Bose–Hubbard model on the chain with third neighbours at filling 3/4

Each site of the infinite chain with third neighbours (short bonds join i to i + 1, and long bonds i to i + 3) holds any number of bosons, n = b†b. A site has 2 short bonds and 2 long bonds.
H = −Σ_short K_ij − 0.1 Σ_long K_ij + Σ u_i, with K_ij = b_i†b_j + h.c. and u = (3/2)n(n − 1).
Bound e, the lowest energy per site at mean density ⟨n⟩ = 3/4.

Bounds and percentage ranges are rounded outwards (lower ends down, upper ends up). Gaps and other percentages come from the printed numbers.

Anderson's bound writes H as a sum of overlapping cluster Hamiltonians h, each at least its lowest level. A chemical potential handles the density: replacing u by v = u + 0.95n shifts e by 0.7125. Each h conserves N = Σ n, so small N can be diagonalized (levels at or near the minimum are rounded down, to certified floors). For the tail of large N, h is bounded by a sum of one-site floors, since ±K_ij ≤ n_i + n_j.
A short bond has h = −K₁₂ + (5/11)(v₁ + v₂). On |1, 1⟩, |2, 0⟩ (symmetrized) it is [19/22, −2; −2, 49/22]. For N = 0…2 the lowest levels are 0, −0.5682, −0.5676. For whole n the floor is (15/22)n² − 1.25n ≥ 0.7n − 279/220 on each end, so h ≥ 0.7N − 279/110, which is at least −0.4364 from N = 3 on.
A long bond has 0.1 times the h of a short bond.
So e ≥ −0.7125 − 0.5682 − 0.0569 ≥ −1.338.

For the star of bonds around a site, let h be 0.57u + 0.33n at the centre, plus the mean of 0.4u + 0.4n − K over its 2 short neighbours, plus the mean of 0.03u + 0.05n − 0.1K over its 2 long neighbours. For N = 0…6 the lowest levels are 0, −0.45, −0.627, −0.6492, −0.646, −0.621, −0.573, and none is below −0.504 from there to N = 13. For whole n the floor is 0.855n² − 1.625n ≥ 0.2n − 0.97 on the centre, 0.3n² − 0.6n ≥ 0.2n − 0.5 on each of 2 tips and 0.0225n² − 0.0475n ≥ 0.2n − 0.675 on each of 2 tips, so h ≥ 0.2N − 3.32, which is at least −0.52 from N = 14 on. The stars add up to H with u replaced by u + 0.78n, so e ≥ −0.585 − 0.6492 ≥ −1.235.

Trial states bound e from above. The best Gutzwiller product of one-site states that was found has probabilities P(0), P(1), … ≈ 0.373, 0.511, 0.109, 0.007, <0.001, … with |⟨b⟩| = 0.82. From its unrounded amplitudes, on-site energy 0.392 and hopping −1.4789 give e ≤ −1.086. Products of clusters of 2 sites, holding 1/2 of the short bonds, give −1.110. Matrix-product states of bond dimension 2, 4, 8 and 12 give −1.154, −1.164, −1.166 and −1.166.

In the table, a cluster's bonds first have equal weights within a class, each with its share of its ends. Then each u, n and bond gets its own weight. The chemical potential is optimized for every entry. Sectors up to the listed N are certified one by one, on symmetric states, which hold the lowest level by Perron–Frobenius. Two 4-rings on one bond include any other bond among their sites. A double star is a bond and every bond that touches it. 'With all neighbours' adds every adjacent site, and all bonds among them. An asterisk means that the tail's floor is reached, so a higher N could do better. Gaps from the reweighted bounds to −1.166 are relative to T = 1.49, the size of the hopping energy in the matrix-product state.
clusters | sites | N ≤ | states in the largest sector | e ≥ (equal) | e ≥ (reweighted) | gap | seconds
bonds | 2, 2 | 24 | 13 | −1.338 | −1.338 | 12% | 0.1
4-rings | 4, 4 | 7 | 60 | −1.268 | −1.249 | 5.6% | 0.1
4 consecutive sites | 4 | 7 | 60 | −1.252 | −1.249 | 5.6% | 0.07
stars | 5 | 16 | 1485 | −1.235 | −1.232 | 4.4% | 1
5 consecutive sites | 5 | 8 | 255 | −1.217 | −1.213 | 3.2% | 0.3
two 4-rings on one bond | 6, 6 | 10 | 3003 | −1.216 | −1.199 | 2.2% | 8
6 consecutive sites | 6 | 10 | 1512 | −1.204 | −1.198 | 2.1% | 0.5
7 consecutive sites | 7 | 13 | 13608 | −1.199 | −1.192 | 1.7% | 3
double stars | 8, 8 | 19 | 108966 | −1.219* | −1.202* | 2.4% | 82
8 consecutive sites | 8 | 15 | 85272 | −1.197 | −1.188* | 1.5% | 16
bonds with all neighbours | 8, 8 | 15 | 85272 | −1.282* | −1.188* | 1.5% | 57

For the 8 consecutive sites, leaving the weights of n, of u or of the bonds unoptimized gives −1.190, −1.196 or −1.197. With all weights free, also making equivalent sites agree on every P(n) up to n = 4 adds nothing visible. Thus −1.188 ≤ e ≤ −1.166, and the Gutzwiller bound is too high by 5.3% to 6.9% of T.

With the hopping scaled by s, using reweighted 6 consecutive sites:
s | e ≥ | Gutzwiller e ≤ | its largest |⟨b⟩|
1/4 | −0.190 | −0.143 | 0.60
1/2 | −0.482 | −0.397 | 0.74
3/4 | −0.828 | −0.726 | 0.80
5/4 | −1.582 | −1.462 | 0.83
3/2 | −1.973 | −1.848 | 0.84
2 | −2.768 | −2.634 | 0.85
As e is concave in s, the true hopping energy at s = 1 is at least (−2.768 + 1.166)/1 = −1.602 and at most (−1.166 + 0.482)/0.5 = −1.368.